Ground state of 4 logarithmic charges on the interval (−1, 3) beside 3 fixed charges

4 classical unit charges move on the interval (−1, 3), with the pair energy −ln|x − x′|. Each also has the energy U(x) = −ln|x + 1| − 5 ln|x| − (1/2) ln|x − 3|, from a charge 1 fixed at −1, a charge 5 fixed at 0 and a charge 1/2 fixed at 3. Find the lowest energy E₀, and how many charges lie on each side of 0.

Bounds, including the cost of any other n, are rounded outwards (lower ones down, upper ones up). Gaps come from the printed bounds.

With the order fixed, and the number n of charges left of 0, every term is convex, so the energy lies above its tangent plane and a stationary point is that sector's minimum. Following Stieltjes, let y = Π(x − x_i). The force on x_i from the other mobile charges is y″/(2y′), and must equal U′ = −1/(x + 1) − 5/x − (1/2)/(x − 3). So (x³ − 2x² − 3x)y″ + (13x² − 25x − 30)y′ vanishes at all 4 zeros of y, and is a multiple of y. The leading power fixes the factor as 64x + λ, with λ still free.

Moving 64xy to the left leaves a tridiagonal eigenvalue problem for λ:
1 ↦ −64x
x ↦ −51x² − 25x − 30
x² ↦ −36x³ − 54x² − 66x
x³ ↦ −19x⁴ − 87x³ − 108x²
x⁴ ↦ −124x⁴ − 156x³
The leading minors of λ minus this matrix, by the three-term recursion, are
λ
λ² + 25λ − 1920
λ³ + 79λ² − 3936λ − 103680
λ⁴ + 166λ³ − 951λ² − 543312λ − 1555200
λ⁵ + 290λ⁴ + 16669λ³ − 895392λ² − 57259584λ + 114462720

The last has 5 real roots. Each gives a y with a different n, as isolating its zeros in interval arithmetic shows, so every sector is covered. Σx and E use the unrounded zeros.
λ | Σx | zeros | n | E, at least
−179.08 | −2.899 | −0.949, −0.833, −0.664, −0.453 | 4 | 19.4261
−113.539 | 0.551 | −0.934, −0.783, −0.559, 2.826 | 3 | 2.4307
−53.5 | 3.711 | −0.908, −0.694, 2.42, 2.892 | 2 | −9.0455
1.942 | 6.629 | −0.855, 1.98, 2.583, 2.92 | 1 | −15.4725
54.177 | 9.378 | 1.571, 2.204, 2.667, 2.936 | 0 | −16.968842
Each sector attains its E, so −16.968842 ≤ E₀ ≤ −16.968841, with n = 0. Any other n costs at least 1.4 more. For n = 0, y ≈ x⁴ − 9.378x³ + 32.44x² − 48.96x + 27.11.

Cluster bounds, for comparison. Averaging over all subsets of m charges, E is 12/(m(m − 1)) times the mean energy of a subset in the weaker field tU, with t = (m − 1)/3. The same equation gives a subset's minimum. The last column is the gap per pair, relative to the unit coupling.
m | t | best positions | minimum | factor | lower bound | gap
2 | 1/3 | 1.795, 2.894 | −3.29326 | 6 | −19.760 | 47%
3 | 2/3 | 1.651, 2.46, 2.922 | −8.93428 | 2 | −17.869 | 15%